Moment hierarchy for the spin-1/2 XY model on a four-coordinated hexagonal net, J = (1, 0.4)

Spins 1/2 with Pauli matrices X, Y, Z sit on an infinite four-coordinated hexagonal net. Its 3D cell has six sites (A1 to A6), and A5(0,0,−1) is A5 shifted by (0,0,−1) cells. Each cell's twelve bonds form two symmetry classes:
class 1, J₁ = 1: A1–A2, A1–A5, A2–A5(0,0,−1), A3–A4, A3–A6, A4–A6(0,0,1) (making chains)
class 2, J₂ = 0.4: A1–A4(−1,0,0), A1–A4(−1,0,−1), A2–A3, A2–A3(0,0,−1), A5–A6(0,1,0), A5–A6(0,1,1) (making chains)
H = Σ J (XᵢXⱼ + YᵢYⱼ) counts each bond once. Bound the ground-state energy per site, e.

Bounds and proved ranges are rounded outwards (lower ends down, upper ends up). Gaps and percentages come from the printed numbers.

Let t₁, t₂ be the means of ⟨XX + YY⟩ over each class. Then e = t₁ + 0.4 t₂. Averaged over spin rotations about z, a bond has ⟨XX⟩ = ⟨YY⟩ = t/2. Squares give a first bound. Products are symmetrized, so that anticommuting strings cancel, and a string outside H is bounded by ±1.
Call A1 site 0 and A2, A5, A4(−1,0,0), A4(−1,0,−1) sites 1 to 4, with T₁ = X₀X₁+X₀X₂+Y₀Y₁+Y₀Y₂ and T₂ = X₀X₃+X₀X₄+Y₀Y₃+Y₀Y₄. For V = 4.5 + T₁ + 0.4 T₂,
  0 ≤ V² = 20.25 + 9T₁ + 3.6 T₂ + T₁² + 0.8 T₁T₂ + 0.16 T₂².
On average T₁ = 2t₁, T₂ = 2t₂, T₁² ≤ 12, T₁T₂ ≤ 8 and T₂² ≤ 12, so 18t₁ + 7.2 t₂ ≥ −40.57.
Multiplying by 1/18 gives e ≥ −2.2539.

Any state bounds e from above. These repeat a unit along the given cell vectors, perhaps with commuting or disjoint gates on top, so that interval arithmetic can evaluate them on the infinite lattice.
optimized unit | repeated by | e ≤
18 unentangled spins | (1,0,0) (0,1,0) (0,0,3) | −1.1396
18 spins with 36 commuting gates exp(−iθSᶻSᶻ), one a bond, in local axes | (1,0,0) (0,1,0) (0,0,3) | −1.2935
two 9-site clusters | (1,0,0) (0,1,0) (0,0,3) | −1.2907
two 9-site clusters joined by three 4-site gates | (1,0,0) (0,1,0) (0,0,3) | −1.3106

The matrix ⟨P†Q⟩ over any list of operators is positive semidefinite in every state. A ground state averaged over symmetries keeps its energy, so entries can be equated under translations and 12 point operations, and many vanish or coincide by spin symmetries and time reversal. Optimizing over the remaining entries, or moments, is a semidefinite program, whose dual certificate is verified in interval arithmetic. The list is centred on A1, with 1 included, and reach is the sum of an operator's sites' distances from the centre, in bonds. For example, with A1, A2, A4(−1,0,0), A5 as sites 0 to 3, the matrix's real part includes
P \ Q | X₀ | X₁ | X₂ | iZ₀Y₂ | iZ₀Y₃
X₀ | 1 | (1/2)t₁ | (1/2)t₂ | (1/2)t₂ | (1/2)t₁
X₁ | (1/2)t₁ | 1 | ⟨X₁X₂⟩ | 0 | 0
X₂ | (1/2)t₂ | ⟨X₁X₂⟩ | 1 | −⟨Z₀Z₂⟩ | 0
iZ₀Y₂ | (1/2)t₂ | 0 | −⟨Z₀Z₂⟩ | 1 | ⟨Y₂Y₃⟩
iZ₀Y₃ | (1/2)t₁ | 0 | 0 | ⟨Y₂Y₃⟩ | 1

rung | operators added (how many) | moments | e ≥ | relative gap to −1.3106 | uncertified t₁, t₂ | seconds
1 | X, Y, Z to reach 1 (15); H's own bond strings to reach 1 (8) | 12 | −1.9799 | 51% | −1.41, −1.41 | <0.1
2 | X, Y, Z to reach 3 (117); H's own bond strings to reach 3 (32) | 228 | −1.7171 | 31% | −1.36, −0.89 | <0.1
3 | other Pauli strings on bonds to reach 1 (28) | 246 | −1.4856 | 13% | −1.24, −0.62 | 0.1
4 | products of spins two steps apart to reach 2 (162) | 722 | −1.4483 | 11% | −1.21, −0.58 | 0.4
5 | three-spin products to reach 2 (162) | 1333 | −1.4380 | 9.7% | −1.23, −0.53 | 1
6 | H's own bond strings to reach 6 (106); other Pauli strings on bonds to reach 4 (147); products of spins two steps apart to reach 3 (252); three-spin products to reach 3 (486) | 4281 | −1.3854 | 5.7% | −1.21, −0.45 | 25
Three-spin products live on connected triples.

Starting from rung 5's −1.4380, each group of operators is either dropped or extended by one shell, and the extensions' gains were used to choose rung 6:
operators | e ≥ if dropped | next reach (how many) | moments | e ≥ if extended
X, Y, Z | −1.4519 | 4 (237) | 2827 | −1.4288
H's own bond strings | −1.4405 | 4 (42) | 1408 | −1.4307
other Pauli strings on bonds | −1.4551 | 3 (112) | 1663 | −1.4162
products of spins two steps apart | −1.4650 | 3 (252) | 1892 | −1.4123
three-spin products | −1.4483 | 3 (486) | 2433 | −1.4042
Dropping products of spins two steps apart costs most, 0.027 or 21% of that rung's gap. Of the extensions that were run, that of three-spin products gains most, 0.0338 or 27% of that rung's gap.

Rung 6 raises the −2.2539 worked out above to −1.3854, with a separate certificate that isn't printed. So −1.3854 ≤ e ≤ −1.3106, which is 0.1710 to 0.2458 below the unentangled state's −1.1396. Diagonalizing 12 sites with periods (1,0,0) (0,1,0) (0,0,2) gives an uncertified −1.3489. Minimizing and maximizing a mean under rung 5 and e ≤ −1.3106 bounds it too.
symmetry-averaged mean | rung 6, uncertified | best trial state | proved range
t₁ | −1.207 | −1.162 | −1.318 to −0.887
t₂ | −0.447 | −0.371 | −1.058 to 0.017
XX on A1–A2(0,0,1) (2 steps) | 0.347 | not run | 0.019 to 0.552
XX on A1–A1(0,0,1) (2 steps) | −0.230 | not run | −0.524 to 0.373
XX on A1–A2(0,0,−1) (3 steps) | 0.114 | not run | −0.603 to 0.580
XX on A1–A4(−1,0,1) (3 steps) | 0.371 | not run | −0.454 to 0.673
XX on A1–A2(0,0,2) (4 steps) | 0.003 | not run | not run

At other values of J₂, rung 5 and a state with commuting gates, its repeating unit and angles chosen afresh for each row, give these bounds, beside the rung's uncertified means:
J₂ | e ≥ | e ≤ | relative gap | t₁ | t₂ | XX on A1–A2(0,0,1)
−0.2 | −1.3532 | −1.2106 | 12% | −1.29 | 0.31 | 0.40
0 | −1.3174 | −1.2071 | 9.1% | −1.32 | 0.00 | 0.42
0.2 | −1.3532 | −1.2107 | 12% | −1.29 | −0.31 | 0.40
0.6 | −1.5666 | −1.4127 | 11% | −1.11 | −0.76 | 0.25
0.8 | −1.7394 | −1.5534 | 12% | −0.97 | −0.97 | 0.13
1.2 | −2.1713 | −1.8732 | 16% | −0.79 | −1.15 | −0.001